Bounds on two electrons on five charges 3/2 (line, R = 1.5 bohr) carried over from other molecules

Two electrons move in the continuum around fixed point charges: X(1), X(2), X(3), X(4) and X(5) lie on a line in that order, with spacing R, where R = 1.5. In atomic units Ĥ = h₁ + h₂ + 1/r₁₂, with h = −∇²/2 − (3/2)/r_X(1) − (3/2)/r_X(2) − (3/2)/r_X(3) − (3/2)/r_X(4) − (3/2)/r_X(5). Energies omit the Coulomb energy among the centres, 4·(9/4)/1.5 + 3·(9/4)/3 + 2·(9/4)/4.5 + (9/4)/6 = 9.625. The point group is D∞h, of whose rotations about the z axis only multiples of 45° are used to sort the states. How well do certified results for other charges and sizes bound the energy E of its lowest singlet and triplet, with no new integral?

Bounds are rounded outwards (lower ones down, upper ones up), with L/κ and its weighted sum rounded down and the cost of missing charge up. Percentages come from the printed numbers.

Let another molecule have the certified lower bound L, and fit on some of these centres when enlarged κ times. Scaling gives κT − ΣZ/r + 1/r₁₂ ≥ L/κ with its charges Z, where T is the kinetic energy. Averaging over equivalent placings shares those charges out. From a library of solved molecules of comparable charge and size, a linear program picks some, with weights w that use no more repulsion than Ĥ has (Σw ≤ 1), and leave a share t = 1 − Σwκ ≥ 0 of T. If charges totalling z are missing once w is rounded down, they and tT are bounded like a hydrogenic atom, which costs z²/t for singlets and 5z²/(8t) for triplets. Then E is at least Σ wL/κ less that cost. Each row names a molecule, its charges and the centres that it is put on, and κ is the first two centres' distance here over that in the molecule (rounded up if irrational).

singlets of diatomics | L | κ | Z at X(1) | Z at X(2) | Z at X(3) | L/κ | w
Li₂⁴⁺ (3, 3) on X(1), X(2) | −11.539 | 1.5/2 = 0.75 | 1.5 | 1.5 | 0 | −15.386 | 1/6
Be₂⁶⁺ (4, 4) on X(1), X(3) | −18.805 | 3/2.5 = 1.2 | 2 | 0 | 4 | −15.671 | 0.375
Be₂⁶⁺ (4, 4) on X(2), X(4) | −18.805 | 3/2.5 = 1.2 | 0 | 4 | 0 | −15.671 | 0.1875
C₂¹⁰⁺ (6, 6) on X(1), X(2) | −44.857 | 1.5/1.25 = 1.2 | 3 | 3 | 0 | −37.381 | 1/6
weighted sum |  | 1 | 1.5 | 1.5 | 1.5 | −17.6095 | 43/48

No charge is missing, so E ≥ −17.6095.

singlets of up to four centres | L | κ | Z at X(1) | Z at X(2) | Z at X(3) | L/κ | w
Be₃¹⁰⁺ (4, 4, 4) on X(1), X(3), X(5) | −27.140 | 3/1.25 = 2.4 | 4 | 0 | 4 | −11.309 | 0.125
He₄⁶⁺ (2, 2, 2, 2) on X(1), X(2), X(4), X(5) | −9.949 | 1.5/1.25 = 1.2 | 2 | 2 | 0 | −8.291 | 0.236
He₄⁶⁺ (2, 2, 2, 2) on X(1), X(2), X(3), X(4) | −8.660 | 1.5/2 = 0.75 | 1 | 2 | 2 | −11.547 | 0.444
Li₂He₂⁸⁺ (3, 2, 2, 3) on X(1), X(2), X(3), X(4) | −17.565 | 1.5/1 = 1.5 | 1.5 | 2.5 | 2 | −11.710 | 0.055
weighted sum |  | 0.9987 | 1.4985 | 1.4975 | 1.498 | −9.1413 | 0.86

With z = 2·0.0015 + 2·0.0025 + 0.002 and t = 0.0013, E ≥ −9.1413 − 0.0770 = −9.2183.

singlets of up to five centres | L | κ | Z at X(1) | Z at X(2) | Z at X(3) | L/κ | w
H₅³⁺ (1, 1, 1, 1, 1) on X(1), X(2), X(3), X(4), X(5) | −5.078 | 1.5/1.25 = 1.2 | 1 | 1 | 1 | −4.232 | 1/18
H₅³⁺ (1, 1, 1, 1, 1) on X(1), X(2), X(3), X(4), X(5) | −3.685 | 1.5/2 = 0.75 | 1 | 1 | 1 | −4.914 | 4/9
He₅⁸⁺ (2, 2, 2, 2, 2) on X(1), X(2), X(3), X(4), X(5) | −13.269 | 1.5/1.25 = 1.2 | 2 | 2 | 2 | −11.058 | 0.5
weighted sum |  | 1 | 1.5 | 1.5 | 1.5 | −7.9482 | 1

No charge is missing, so E ≥ −7.9482. From above, the library's best singlet trial function for this shape, that of He₅⁸⁺ (2, 2, 2, 2, 2) on X(1), X(2), X(3), X(4), X(5), with κ = 1.2, has T ≤ 3.980, 1/r₁₂ ≤ 0.723 and Σ1/r ≥ 1.008 at X(1)/X(5), 2.144 at X(2)/X(4) and 2.679 at X(3), so E ≤ 3.980/1.2² + (0.723 − 3·1.008 − 3·2.144 − 1.5·2.679)/1.2 ≤ −7.862.

triplets of diatomics | L | κ | Z at X(1) | Z at X(2) | Z at X(3) | L/κ | w
BeLi⁵⁺ (4, 3) on X(1), X(2) | −15.518 | 1.5/2 = 0.75 | 2 | 1.5 | 0 | −20.691 | 0.25
Be₂⁶⁺ (4, 4) on X(1), X(3) | −18.805 | 3/2.5 = 1.2 | 2 | 0 | 4 | −15.671 | 0.375
Be₂⁶⁺ (4, 4) on X(2), X(4) | −18.805 | 3/2.5 = 1.2 | 0 | 4 | 0 | −15.671 | 0.21875
C₂¹⁰⁺ (6, 6) on X(1), X(2) | −44.837 | 1.5/1.25 = 1.2 | 3 | 3 | 0 | −37.365 | 1/12
weighted sum |  | 1 | 1.5 | 1.5 | 1.5 | −17.5912 | 89/96

No charge is missing, so E ≥ −17.5912.

triplets of up to four centres | L | κ | Z at X(1) | Z at X(2) | Z at X(3) | L/κ | w
Be₃¹⁰⁺ (4, 4, 4) on X(1), X(3), X(5) | −26.610 | 3/1.25 = 2.4 | 4 | 0 | 4 | −11.088 | 0.093
Li₃He⁹⁺ (3, 3, 2, 3) on X(1), X(2), X(4), X(5) | −18.131 | 1.5/1 = 1.5 | 3 | 2.5 | 0 | −12.088 | 0.187
He₄⁶⁺ (2, 2, 2, 2) on X(1), X(2), X(3), X(4) | −8.578 | 1.5/2 = 0.75 | 1 | 2 | 2 | −11.438 | 0.275
Li₃He⁹⁺ (3, 3, 2, 3) on X(2), X(3), X(4), X(5) | −20.178 | 1.5/1 = 1.5 | 1.5 | 2.5 | 3 | −13.452 | 0.191
weighted sum |  | 0.99645 | 1.4945 | 1.495 | 1.495 | −9.0065 | 0.746

With z = 2·0.0055 + 2·0.005 + 0.005 and t = 0.00355, E ≥ −9.0065 − 0.1191 = −9.1256.

triplets of up to five centres | L | κ | Z at X(1) | Z at X(2) | Z at X(3) | L/κ | w
H₅³⁺ (1, 1, 1, 1, 1) on X(1), X(2), X(3), X(4), X(5) | −4.883 | 1.5/1.25 = 1.2 | 1 | 1 | 1 | −4.070 | 1/18
H₅³⁺ (1, 1, 1, 1, 1) on X(1), X(2), X(3), X(4), X(5) | −3.633 | 1.5/2 = 0.75 | 1 | 1 | 1 | −4.844 | 4/9
He₅⁸⁺ (2, 2, 2, 2, 2) on X(1), X(2), X(3), X(4), X(5) | −13.024 | 1.5/1.25 = 1.2 | 2 | 2 | 2 | −10.854 | 0.5
weighted sum |  | 1 | 1.5 | 1.5 | 1.5 | −7.8060 | 1

No charge is missing, so E ≥ −7.8060. From above, the library's best triplet trial function for this shape, that of He₅⁸⁺ (2, 2, 2, 2, 2) on X(1), X(2), X(3), X(4), X(5), with κ = 1.2, has T ≤ 4.422, 1/r₁₂ ≤ 0.487 and Σ1/r ≥ 1.131 at X(1)/X(5), 2.271 at X(2)/X(4) and 2.159 at X(3), so E ≤ 4.422/1.2² + (0.487 − 3·1.131 − 3·2.271 − 1.5·2.159)/1.2 ≤ −7.727.

Solving this system directly shows the losses. In brackets is each bound's distance from the direct upper bound, relative to the ionization energy (the ion's ground energy, from a separate trial function, less this level's upper bound: −4.285 + 7.893 = 3.608 for ¹Σg⁺, −4.285 + 7.755 = 3.470 for ³Σu⁺):

spin | direct enclosure | direct, without electron repulsion | carried lower bounds | carried upper bound
singlet | [−7.893729, −7.893623] | −8.576 (19%) | −17.6095 (269%), −9.2183 (37%), −7.9482 (1.5%) | −7.862 (0.88%)
triplet | [−7.7555416, −7.7554919] | −8.173 (12%) | −17.5912 (283%), −9.1256 (39%), −7.8060 (1.5%) | −7.727 (0.82%)

The carried bounds alone put the triplet at least 0.0560 above the singlet.